Ca¹⁸⁺: a moment bootstrap for the energy, and which identities to add

Electrons 1 and 2 move around a fixed nucleus of charge 20. Their distances from it are a and b, and from each other u, and ∇ acts on the coordinates of both. E is the ground-state energy. In units of 1/20 bohr and 400 hartree
  H = −∇²/2 + V, with V = −1/a − 1/b + 1/(20u).
A large variational calculation gives E ≈ −0.969143 (computed), and the continuum starts at −0.5. The task is to prove a lower bound without a basis set.

Use Hylleraas's coordinates s = a + b, t = a − b and u. Let p = ab, and let c = (a² + b² − u²)/(2ab) be the cosine of the angle at the nucleus. So V = 1/(20u) − s/p, and the configurations are |t| ≤ u ≤ s. The lowest state is unique and has no nodes, so it is a function of s, t and u that is even in t. With Δ = ∇²,
  |∇s|² = 2, |∇t|² = 2, |∇u|² = 2, ∇s·∇t = 0, ∇s·∇u = s(1 − c)/u, ∇t·∇u = t(1 + c)/u, Δs = 2s/p, Δt = −2t/p, Δu = 4/u.

Let ψ be the lowest state, ⟨X⟩ the mean of X with weight |ψ|², and g = ∇ ln ψ. For any function f, ⟨f(H − E)⟩ = 0, which after integrating by parts reads
  ⟨f|g|²/2 + f(V − E) − Δf/4⟩ = 0.
For any vector field Y, integrating by parts gives
  ⟨Y·g + div Y/2⟩ = 0,
where div(h∇v) = ∇h·∇v + hΔv. Here Y and ∇f must stay bounded near the charges, have no jumps, and grow at most like a power, so that no boundary term is left. The bootstrap keeps a few of these identities, forgets that they come from a wave function, and allows any probability distribution of the configuration and of g that satisfies them. The bound is the lowest energy of any allowed distribution. An identity that this distribution already satisfies can't improve it alone. One that it violates may not either, if other distributions tie with it. To prove a bound, add the identities with multipliers, so that f and Y become sums, and κ multiplies the virial theorem, ⟨|g|²/2 − V′/2⟩ = 0, where V′ is the derivative of V with respect to a dilation, which multiplies each term by its degree in length. Completing the square in g gives
  ⟨f(V − E) − κV′/2 − Δf/4 + div Y/2 − |Y|²/(2(f + κ))⟩ ≤ 0, provided that f ≥ 0 and f + κ ≥ 0.
So if the function in these brackets is nowhere negative with E₀ in place of E, then (E − E₀)⟨f⟩ ≥ 0, and E ≥ E₀. “Proved” means that this was verified rigorously for all configurations by Bernstein subdivision. Proved bounds are rounded down, and the gaps and their percentages come from the bounds and E as printed. Limits are for ε → 0⁺, and a vanishing probability can still add to a mean that is large there. The distributions are rounded, so they meet even the kept identities only to within about 3% of their terms.

Each round scans a list of 22 simple identities for single additions, taking each f with its matching Y. It also looks for groups, by adding all the identities up to some degree and, if they gain, dropping the least useful in turn. It sets aside additions that gain too little, are numerically doubtful, or would bring more than 8 new identities or 20 in all. Of the rest it keeps the one with the largest estimate of ln(old gap/new gap)/(n + 1), even if another has a better bound. Here n is the number of identities added, and the gap is to the computed E. Any other additions shown are picked afterwards, and only if their bounds are worse and don't nearly tie. The tests on the distributions also come afterwards, and play no part in the choice.

Start with (1) and (2):
  (1) f = 1: ⟨|g|²⟩/2 + ⟨1/u⟩/20 − ⟨s/p⟩ − E = 0.
  (2) Y = ∇s: ⟨∇s·g⟩ + ⟨s/p⟩ = 0.
With f = 1 and Y = ∇s, E ≥ −1 is proved, which leaves a gap of 0.031 to the computed E.
The allowed distribution with the lowest energy is about this one (computed), which no wave function has:
  probability 1 at s = 1/ε, t = 0, u = 1/ε (both far away, in line on opposite sides of the nucleus), with g = −∇s
  probability ε at s = 2 + ε, t = 2, u = 2 (electron 2 at the nucleus, in line on the same side of the nucleus), with g = −∇s

Round 1. Some of the candidate identities, tested on this distribution with E = −1:
  (3) f = u: ⟨u|g|²⟩/2 − ⟨1/u⟩ + 1/20 − ⟨su/p⟩ − E⟨u⟩ = 0.
    Here the left side tends to +∞.
  (4) Y = u∇s: ⟨u∇s·g⟩ + ⟨s(1 − c)/u⟩/2 + ⟨su/p⟩ = 0.
    Here the left side tends to −∞.
  (5) Y = ∇u: ⟨∇u·g⟩ + 2⟨1/u⟩ = 0.
    Here the left side is −2.00 + 0 ≈ −2.00.
  (6) Y = t∇t: ⟨t∇t·g⟩ + 1 − ⟨t²/p⟩ = 0.
    Here the left side is 0 + 1.00 − 4.00 ≈ −3.00.
Adding identities to those kept so far would give (computed):
  (3) and (4): no gain (meaning under about 1% of what is left to gain)
  (5): no gain
  (3), (4) and (6): E ≥ −0.976
Keep (3), (4) and (6). With f = 1 + 0.016u and Y = (1 + 0.012u)∇s − 0.005t∇t, E ≥ −0.9762 is proved, which leaves a gap of 0.0071.
The allowed distribution with the lowest energy is about this one (computed), which no wave function has:
  probability 0.52 at s = 3.67, t = 2.1, u = 2.1 (in line on the same side of the nucleus), with g = −0.992∇s + 0.01∇t
  probability 0.48 at s = 2.1, t = 0, u = 2.1 (in line on opposite sides of the nucleus), with g = −0.992∇s
  probability 0.11ε² at s = ε + ε², t = ε, u = ε (both at the nucleus, in line on the same side of the nucleus), with g = −∇s

Round 2. Some of the candidate identities, tested on this distribution with E = −0.9762:
  (7) The virial theorem, from ⟨[H, G]⟩ = 0 for the generator G of dilations: ⟨|g|²⟩/2 + ⟨1/u⟩/40 − ⟨s/p⟩/2 = 0.
    Here the left side is 0.984 + 0.012 − 0.988 ≈ 0.008.
  (8) f = s: ⟨s|g|²⟩/2 + ⟨s/u⟩/20 − ⟨s/p⟩/2 − ⟨s²/p⟩ − E⟨s⟩ = 0.
    Here the left side is 2.87 + 0.07 − 0.99 − 5.01 + 2.85 ≈ −0.21.
  (9) Y = s∇s: ⟨s∇s·g⟩ + 1 + ⟨s²/p⟩ = 0.
    Here the left side is −5.79 + 1.00 + 5.01 ≈ 0.22.
  (5) as above.
    Here the left side is −0.942 + 0.952 ≈ 0.010.
  (10) Y = u∇u: ⟨u∇u·g⟩ + 3 = 0.
    Here the left side is −1.98 + 3.00 ≈ 1.02.
Adding identities to those kept so far would give (computed):
  (7): no gain
  (8) and (9): no gain
  (5): E ≥ −0.9760
  (10): E ≥ −0.9740
Keep (10). With f = 1 + 0.032u and Y = (1 + 0.027u)∇s − 0.006t∇t + 0.0034u∇u, E ≥ −0.9742 is proved, which leaves a gap of 0.0051.
The allowed distribution with the lowest energy is about this one (computed), which no wave function has:
  probability 0.52 at s = 2.86, t = 0, u = 2.86 (in line on opposite sides of the nucleus), with g = −0.987∇s − 0.0089∇u
  probability 0.48 at s = 2.4, t = 1.41, u = 1.41 (in line on the same side of the nucleus), with g = −0.993∇s + 0.0081∇t − 0.0046∇u
  probability 0.024ε² at s = ε + ε², t = ε, u = ε (both at the nucleus, in line on the same side of the nucleus), with g = −∇s

Round 3. Some of the candidate identities, tested on this distribution with E = −0.9742:
  (7) as above.
    Here the left side is 0.989 + 0.013 − 0.998 ≈ 0.004.
  (8) as above.
    Here the left side is 2.61 + 0.07 − 1.00 − 5.01 + 2.57 ≈ −0.76.
  (9) as above.
    Here the left side is −5.25 + 1.00 + 5.01 ≈ 0.76.
  (11) Y = s∇u: ⟨s∇u·g⟩ + ⟨s(5 − c)/u⟩/2 = 0.
    Here the left side is −2.95 + 3.19 ≈ 0.24.
  (12) f = u²: ⟨u²|g|²⟩/2 − 3 + ⟨u⟩/20 − ⟨su²/p⟩ − E⟨u²⟩ = 0.
    Here the left side is 5.16 − 3.00 + 0.11 − 8.38 + 5.07 ≈ −1.04.
  (13) Y = u²∇u: ⟨u²∇u·g⟩ + 4⟨u⟩ = 0.
    Here the left side is −8.47 + 8.66 ≈ 0.19.
  (14) f = s²: ⟨s²|g|²⟩/2 − 1 + ⟨s²/u⟩/20 − ⟨s²/p⟩ − ⟨s³/p⟩ − E⟨s²⟩ = 0.
    Here the left side is 6.9 − 1.0 + 0.2 − 5.0 − 13.0 + 6.8 ≈ −5.1.
  (15) Y = s²∇s: ⟨s²∇s·g⟩ + 2⟨s⟩ + ⟨s³/p⟩ = 0.
    Here the left side is −14.0 + 5.3 + 13.0 ≈ 4.3.
  (5) as above.
    Here the left side is −1.03 + 1.04 ≈ 0.01.
Adding identities to those kept so far would give (computed):
  (7): E ≥ −0.9739
  (5): no gain
  (7), (8), (9), (11), (12), (13), (14) and (15): E ≥ −0.9713
Keep (7), (8), (9), (11), (12), (13), (14) and (15). Leaving one of them out would give, for example (computed):
  (8), (9), (11), (12), (13), (14) and (15) alone: E ≥ −0.9721
With f = 1 + 0.1636s + 0.0543u + 0.0007s² − 0.0007u², Y = (1.1823 + 0.17s + 0.0394u)∇s − 0.0092t∇t + (0.002s + 0.003u)∇u and κ = 0.2, E ≥ −0.9715 is proved, which leaves a gap of 0.0024.

Round 4. Some of the candidate identities:
  (16) f = t²: ⟨t²|g|²⟩/2 − 1 + ⟨t²/u⟩/20 + ⟨t²/p⟩ − ⟨st²/p⟩ − E⟨t²⟩ = 0.
  (17) Y = t²∇s: ⟨t²∇s·g⟩ + ⟨st²/p⟩ = 0.
  (18) f = su: ⟨su|g|²⟩/2 + ⟨s(c − 3)/u⟩/2 + ⟨s⟩/20 − ⟨su/p⟩/2 − ⟨s²u/p⟩ − E⟨su⟩ = 0.
  (19) Y = t²∇u: ⟨t²∇u·g⟩ + ⟨t²(3 + c)/u⟩ = 0.
  (20) Y = u²∇s: ⟨u²∇s·g⟩ + ⟨s(1 − c)⟩ + ⟨su²/p⟩ = 0.
Adding identities to those kept so far would give (computed):
  (16), (17), (18) and (19): E ≥ −0.97025
  (5): E ≥ −0.97129
  (20): E ≥ −0.97125
Keep (16), (17), (18) and (19). Leaving one of them out would give, for example (computed):
  (16), (17) and (18) alone: E ≥ −0.97126
  (16), (17) and (19) alone: E ≥ −0.97054
With f = 1 + 0.447s + 0.06486u + 0.0204s² + 0.004su − 0.0172t² − 0.0072u², Y = (1.52355 + 0.47s + 0.0495u + 0.02s² − 0.02t²)∇s − 0.032t∇t + (−0.0085s + 0.0137u + 0.0033t² − 0.0033u²)∇u and κ = 0.6, E ≥ −0.97029 is proved, which leaves a gap of 0.0011.
One more round was tried, but did not end in a better proved bound.

With 18 identities, the gap is 3.7% of the first one, and 0.24% of the binding energy.